Weighted cluster bounds for the t–J–V model on the square-octagon lattice at n = 3/4

Spin-½ electrons move on an infinite two-dimensional lattice with sites A, B, C and D in each cell, and the operators c are projected so that no site is doubly occupied. Each cell's bonds, with the far end's cell offset in brackets, are of two types:
  α (in squares): A–B, A–D, B–C, C–D
  β (between squares): A–C(1,0), B–D(0,1)
Each site has three bonds.

  H = Σ_bonds [−t T_ij + V n_i n_j + J(S_i·S_j − (1/4) n_i n_j)],

with T_ij = Σ_σ (c†_iσ c_jσ + h.c.), n_i = n_i↑ + n_i↓ and S_i the spin at i. Here t = 1, V = 0.5 and J = 1. There are n = 3/4 electrons per site, or 3 per cell, and e is the ground-state energy per site. How well do clusters of 2 to 10 sites bound e from below?

Bounds are rounded outwards (lower ones down, upper ones up). Gaps and percentages come from the printed numbers.

Single bonds. Sharing each site's terms equally among its bonds writes H − μ Σ n_i, with μ = 1.5, as a sum of two-site operators h.
  α, 4 per cell: h = −T_12 + S_1·S_2 + 0.25 n_1 n_2 − 0.5(n_1 + n_2). With N = 0 to 2 electrons the lowest levels are 0, −1.5 and −1.5.
  β, 2 per cell: the same h as α.
A cell has ⟨Σ n_i⟩ = 3, so e ≥ [4 × (−1.5) + 2 × (−1.5) + 1.5 × 3]/4 = −1.1250.

Upper bounds come from trial states. Uncorrelated sites, filled at random, have energy 27/128. A Fermi sea with one fixed spin direction on each site in a doubled cell (hardly any net spin, densities that differ by up to 0.52 on equivalent sites) gives e ≤ −0.3256. Separate strips holding 11/12 of the bonds, in matrix-product states of bond dimension 120, give e ≤ −0.5562. A gap is the distance from a lower bound to −0.5562, relative to the energy 27/128 + 0.5562 ≈ 0.7671 gained over the uncorrelated sites.

Anderson's clusters. Averaging a ground state over the lattice's symmetries keeps its energy and gives equivalent terms equal means. All sites are equivalent. So if a cluster operator h has the same total coefficient, for each type of term, as one cell of H − μ Σ n_i, then 4e − 3μ = ⟨h⟩, which is at least the lowest level λ of h over all sectors of particle number and Sᶻ. Each bound has its own best μ, and a cluster's means refer to a mixture of the lowest states of h with the right density. The table gives the lower bound on e when each total is shared equally, and when the shares are optimized. Sites are named by position, so B10 is site B of cell (1,0).
row | sites | shape | bonds | largest sector | equal weights | optimized | gap | seconds
(a) | A00 B00 D01 | path | 1α 1β | 6 | −1.0719 | −1.0458 | 64% | <0.1
(b) | A00 B00 C00 D01 | star | 2α 1β | 12 | −0.9014 | −0.8257 | 35% | <0.1
(c) | A00 B00 C00 D00 D01 | 4-ring, one dangling site | 4α 1β | 30 | −0.8483 | −0.7485 | 25% | 0.1
(d) | A00 B00 C00 D00 D01 C10 | 4-ring, two dangling sites | 4α 2β | 90 | −0.7701 | −0.7115 | 20% | 0.1
(e) | A00 B00 C00 D00 A01 C01 D01 | 4-ring, three dangling sites | 6α 1β | 210 | −0.8596 | −0.7137 | 21% | 0.4
(f) | A01 B10 A11 B11 C11 D11 D12 | 4-ring, three dangling sites | 4α 3β | 210 | −0.7864 | −0.6980 | 18% | 0.4
(g) | A00 B00 C00 D00 A01 B01 C01 D01 | two 4-rings | 8α 1β | 560 | −0.8527 | −0.7028 | 19% | 0.6
(h) | A01 B10 A11 B11 C11 D11 D12 C21 | 4-ring, four dangling sites | 4α 4β | 560 | −0.8247 | −0.6916 | 18% | 0.3
(i) | A00 B00 C00 D00 A01 B01 C01 D01 C10 | two 4-rings, one dangling site | 8α 2β | 1680 | −0.7987 | −0.6908 | 18% | 3
(j) | A01 B01 D01 B10 A11 B11 C11 D11 D12 | 4-ring, five dangling sites | 6α 3β | 1680 | −0.7867 | −0.6936 | 18% | 2
(k) | A00 B00 C00 D00 A01 D01 B10 C10 C11 D11 | 4-ring, 8-ring | 7α 4β | 4200 | −0.7767 | −0.7063 | 20% | 9
(l) | A01 B01 D01 B10 A11 B11 C11 D11 D12 C21 | 4-ring, six dangling sites | 6α 4β | 4200 | −0.7884 | −0.6746 | 15% | 5
With equal weights (e), (f), (g), (h), (i), (j), (k) and (l) each lose to some smaller cluster. Optimized, (c) with 5 sites beats every equal-weight row. At equal size, optimized (h) beats (g) and (l) beats (k) despite having fewer bonds.

Number the sites as listed, from 1. Row (a) has bonds α 12, β 23. Its optimized weights, at μ = 2.45, round to
  h = −4 T_12 − 2 T_23 + 4 S_1·S_2 + 2 S_2·S_3 + n_1 n_2 + 0.5 n_2 n_3 − 3.27 n_1 − 4.26 n_2 − 2.27 n_3.
With 0, 1, 2, … electrons the lowest levels are about 0.00, −8.19, −11.533, −11.532. The proved minimum gives e ≥ [−11.5334 + 2.45 × 3]/4 ≥ −1.0459. A separate certificate, not shown, has less rounded coefficients, and its own minimum over all particle numbers gives −1.0458.

Row (c) has bonds α 12 14 23 34, β 25. Its optimized weights, at μ = 1.63, round to
  h = −2.36(T_12 + T_23)/2 − 1.64(T_14 + T_34)/2 − 2 T_25 + 3.16(S_1·S_2 + S_2·S_3)/2 + 0.84(S_1·S_4 + S_3·S_4)/2 + 2 S_2·S_5 + 0.17(n_1 n_2 + n_2 n_3)/2 + 0.83(n_1 n_4 + n_3 n_4)/2 + 0.5 n_2 n_5 − 2(n_1 + n_3)/2 − 1.87 n_2 − 1.25 n_4 − 1.4 n_5.
The levels are about 0.00, −4.26, −6.98, −7.886, −7.886, −7.57. The proved minimum gives e ≥ [−7.8859 + 1.63 × 3]/4 ≥ −0.7490. A separate certificate with less rounded coefficients gives −0.7485.

Row (d) has bonds α 12 14 23 34, β 16 25. Its optimized weights, at μ = 1.61, round to
  h = −1.51 T_12 − 1.75(T_14 + T_23)/2 − 0.74 T_34 − 2(T_16 + T_25)/2 + 1.84 S_1·S_2 + 1.77(S_1·S_4 + S_2·S_3)/2 + 0.39 S_3·S_4 + 2(S_1·S_6 + S_2·S_5)/2 + 0.44 n_1 n_2 + 0.25(n_1 n_4 + n_2 n_3)/2 + 0.31 n_3 n_4 + 0.5(n_1 n_6 + n_2 n_5)/2 − 3.32(n_1 + n_2)/2 − 1.85(n_3 + n_4)/2 − 1.27(n_5 + n_6)/2.
The levels are about 0.00, −3.84, −6.33, −7.24, −7.676, −7.678, −7.47. The proved minimum gives e ≥ [−7.6782 + 1.61 × 3]/4 ≥ −0.7121. A separate certificate with less rounded coefficients gives −0.7115.

Row (h) has bonds α 34 36 45 56, β 15 26 38 47. In its certificate, at μ = 1.35, h is the sum over rows of the coefficient times the average of the operators.
operators | equal share | mean at equal shares (uncertified) | optimized coefficient, rounded
n_i, total −5.4:
  n_1, n_2, n_7, n_8 | 1/2 | 0.95 | −0.56
  n_3, n_4, n_5, n_6 | 1/2 | 0.55 | −4.84
The terms that leave no choice add −4(T_34 + T_36 + T_45 + T_56)/4 − 2(T_15 + T_26 + T_38 + T_47)/4 + 4(S_3·S_4 + S_3·S_6 + S_4·S_5 + S_5·S_6)/4 + (n_3 n_4 + n_3 n_6 + n_4 n_5 + n_5 n_6)/4 + 2(S_1·S_5 + S_2·S_6 + S_3·S_8 + S_4·S_7)/4 + 0.5(n_1 n_5 + n_2 n_6 + n_3 n_8 + n_4 n_7)/4.
The levels are about 0.00, −3.29, −5.70, −6.17, −6.817, −6.798, −6.816, −6.64, −6.31. The proved minimum gives e ≥ [−6.8175 + 1.35 × 3]/4 ≥ −0.6919. A separate certificate with less rounded coefficients gives −0.6916. Equal weights let ⟨n_1⟩ exceed ⟨n_3⟩ by 0.40, and the optimum brings both to about 0.75.

Reweighting (h) gains 0.1331, or 50% of its gap at equal weights.

The gap 0.1354 of (h) splits among the terms of H by the difference of their uncertified means:
term | coefficient per site | mean in the bound | in the best trial state | part of the gap
T_ij on α bonds | −1 | 0.36157 | 0.32280 | 0.0388
T_ij on β bonds | −0.5 | 0.43609 | 0.32801 | 0.0540
S_i·S_j on α bonds | 1 | −0.18979 | −0.21413 | −0.0243
n_i n_j on α bonds | 0.25 | 0.53364 | 0.53840 | 0.0012
S_i·S_j on β bonds | 0.5 | −0.24026 | −0.11056 | 0.0649
n_i n_j on β bonds | 0.125 | 0.51638 | 0.52274 | 0.0008

Result: −0.6746 ≤ e ≤ −0.5562, a gap of 15%. The lower bound comes from row (l), by a separate certificate that is not shown. The best mean-field energy found, −0.3256, is too high by 0.2306 to 0.3490.